A two-dimensional acceptor with heavy–light hole mixing

In effective atomic units H = ½p² + 0.1[(p_x² − p_y²)σ_x + 2p_xp_yσ_y] − 0.1σ_z − 1/r, with Pauli matrices σ for the two hole subbands. Enclose E, the lowest level with F_z = L_z + σ_z = 1, in the 2D continuum.

Bounds are rounded outwards (lower ones down, upper ones up), and each ε up to which W ≥ 0 is proved is rounded down. Gaps and percentages come from the printed numbers.

The bands' inverse masses are 0.8 and 1.2. At p = 0 the states σ_z = 1, −1 have energies −0.1 and 0.1, so the lowest edge is E₀ = −0.1. The kinetic energy is ½p·Gp for a 4×4 matrix G, whose symmetric choice has eigenvalues 0.6, 1 (×2) and 1.4. The momenta commute, so 0.2iε_abσ_z can be added to G_ab for free, which makes them 0.8 (×3) and 1.6.

The kinetic energy is at least 0.4p², and the sector's lowest Coulomb level has n = 1/2, so E ≥ −1/(2·0.8·0.5²) − 0.1 ≥ −2.600. From above, the trial function e^(−λr) with n, m, spin = 1/2, 0, ↑ has ⟨H⟩ = 0.5λ² − 2λ − 0.1, and λ = 2 gives E ≤ −2.1.

To prove E ≥ ε, show that H − ε has no negative eigenvalue. For a share t of the kinetic energy, write H − ε = [t(p² + λ²)/2 − 1/r] + W. The bracket is diagonal in the Sturmians, which are Coulomb functions with the common exponent λ and ⟨1/r⟩ = 1. Its entries are tλn − 1, with n = radial nodes + |m| + ½, so only the first few are negative. W is a sum of squares ‖Xψ‖². Projecting each Xψ on a few Sturmians can only lower it, and leaves a finite matrix (Bazley–Fox).

Take t = 0.79, λ = 2.35 and ε = −2.282, so that W = ½p·(G − 0.79)p + diag(0.0006125, 0.2006125). Drop the last term, which is positive. Let c₁ to c₁₀ be ψ's coefficients on (n, m, spin) = (1/2, 0, ↑), (3/2, 0, ↑), (5/2, 0, ↑), (5/2, 2, ↓), (7/2, 0, ↑), (7/2, 2, ↓), (9/2, 0, ↑), (9/2, 2, ↓), (11/2, 0, ↑), (11/2, 2, ↓). The bracket is nonnegative on all others, and on these it gives
  −0.07175c₁² + 1.78475c₂² + 3.64125c₃² + 3.64125c₄² + 5.49775c₅² + 5.49775c₆² + 7.35425c₇² + 7.35425c₈² + 9.21075c₉² + 9.21075c₁₀².
Projected on n ≤ 9/2, the term in p·(G − t)p adds
  0.1152(c₁ + (6/7)c₂ − (5/14)c₃ − 2.083c₄ − (1/2)c₅ − (5√30/21)c₆ − (9/14)c₇ − (15√10/49)c₈ − (5/14)c₉ − 0.4929c₁₀)²
  + 0.2115(c₂ + (3/4)c₃ + (5√6/42)c₄ − (7/12)c₅ − (5√30/18)c₆ − (3/4)c₇ − (5√10/14)c₈ − (5/12)c₉ − 0.5751c₁₀)²
  + 0.2776(c₃ + (10√6/63)c₄ + (5/9)c₅ + 0.2898c₆ − c₇ − (10√10/21)c₈ − (5/9)c₉ − 0.7667c₁₀)²
  + 0.05683(c₄ + 0.4224c₆ − 0.06435c₈ − 0.03277c₁₀)²
  + 0.2742(c₅ + (2√30/21)c₆ − c₉ − (2√210/21)c₁₀)²
  + 0.06501(c₆ + 0.4589c₈ − 0.07756c₁₀)²
  + 0.06381(c₈ + (√21/7)c₁₀)²
  + 0.03413(c₁₀)².
The sum has the diagonal 0.0435, 2.08, 4.05, 4.26, 5.96, 6.36, 7.80, 8.44, 9.62, 10.1. Eliminating c₁₀ down to c₁ gives the pivots 10.1, 9.59, 8.40, 7.73, 6.33, 5.90, 4.24, 3.98, 2.02, 0.021. With no negative pivots, E ≥ −2.282.

Now every square is projected on n ≤ N + 1. The upper bound is Rayleigh–Ritz's on n ≤ N, with its own λ, and both are checked in interval arithmetic.
N | functions | λ | t | lower | upper | gap/binding | seconds, given λ
1/2 | 1 | 2.3 | 0.79 | −2.29 | −2.100 | 0.092 | 0.05
3/2 | 2 | 2.3 | 0.79 | −2.228 | −2.100 | 0.062 | 0.05
5/2 | 4 | 2.3 | 0.79 | −2.202 | −2.1561 | 0.022 | 0.05
9/2 | 8 | 2.3 | 0.78 | −2.184 | −2.1626 | 0.010 | 0.05
13/2 | 12 | 2.3 | 0.78 | −2.176 | −2.1639 | 0.0059 | 0.05
19/2 | 18 | 2.3 | 0.78 | −2.1707 | −2.16443 | 0.0030 | 0.06
27/2 | 26 | 2.3 | 0.78 | −2.1681 | −2.16462 | 0.0017 | 0.06
39/2 | 38 | 2.3 | 0.78 | −2.1665 | −2.16469 | 8.8e-4 | 0.06
55/2 | 54 | 2.3 | 0.78 | −2.16563 | −2.16471 | 4.5e-4 | 0.08
79/2 | 78 | 2.3 | 0.78 | −2.16519 | −2.16472 | 2.3e-4 | 0.09
111/2 | 110 | 2.3 | 0.78 | −2.16497 | −2.16472 | 1.2e-4 | 0.1
159/2 | 158 | 2.3 | 0.78 | −2.16485 | −2.16472 | 6.3e-5 | 0.3
The binding energy obeys 2.06472 ≤ E₀ − E ≤ 2.06485, and relative gaps use its lower end. The earlier lower bounds fall short of the best upper one by 21% (heaviest mass) and 5.7% (the worked projection).

At N = 159/2 and λ = 2.3, a small t leaves more Sturmians with tλn < 1, and a large t makes W ≥ 0 fail sooner:
t | 1/(tλ) | W ≥ 0 is proved up to ε = | lower
0.08 | 5.43 | −0.312 | −2.1712
0.2 | 2.17 | −0.629 | −2.1668
0.4 | 1.09 | −1.158 | −2.16547
0.78 | 0.557 | −2.164 | −2.16485

The best Ritz function's moments (uncertified), with the first trial's in brackets, are ⟨1/r⟩ ≈ 4.13 (4.00), ⟨r⟩ ≈ 0.487 (0.500), ⟨p²⟩ ≈ 4.40 (4.00) and ⟨σ_z⟩ ≈ 0.981 (1.00). The weights of abs(m) = 0 and 2 are 0.9904 and 0.0096.

Varying the coefficient of −σ_z:
coefficient of −σ_z | E₀ | binding at least | at most
0 | 0 | 2.0667 | 2.0669
0.05 | −0.05 | 2.0657 | 2.0659
0.1 | −0.1 | 2.0647 | 2.0649
0.2 | −0.2 | 2.0628 | 2.0631
0.4 | −0.4 | 2.0596 | 2.0598

The sector's lowest level of H + gσ_z is concave in g, and its slope is the mean ⟨σ_z⟩. So the chords between lower bounds at ±g and E ≤ −2.16472 enclose that mean.
g | lower at g | lower at −g | mean ≥ | ≤
0.03 | −2.13544 | −2.19428 | 0.9760 | 0.9854
0.003 | −2.16191 | −2.16779 | 0.936 | 1.024
0.0003 | −2.16455 | −2.16514 | 0.56 | 1.40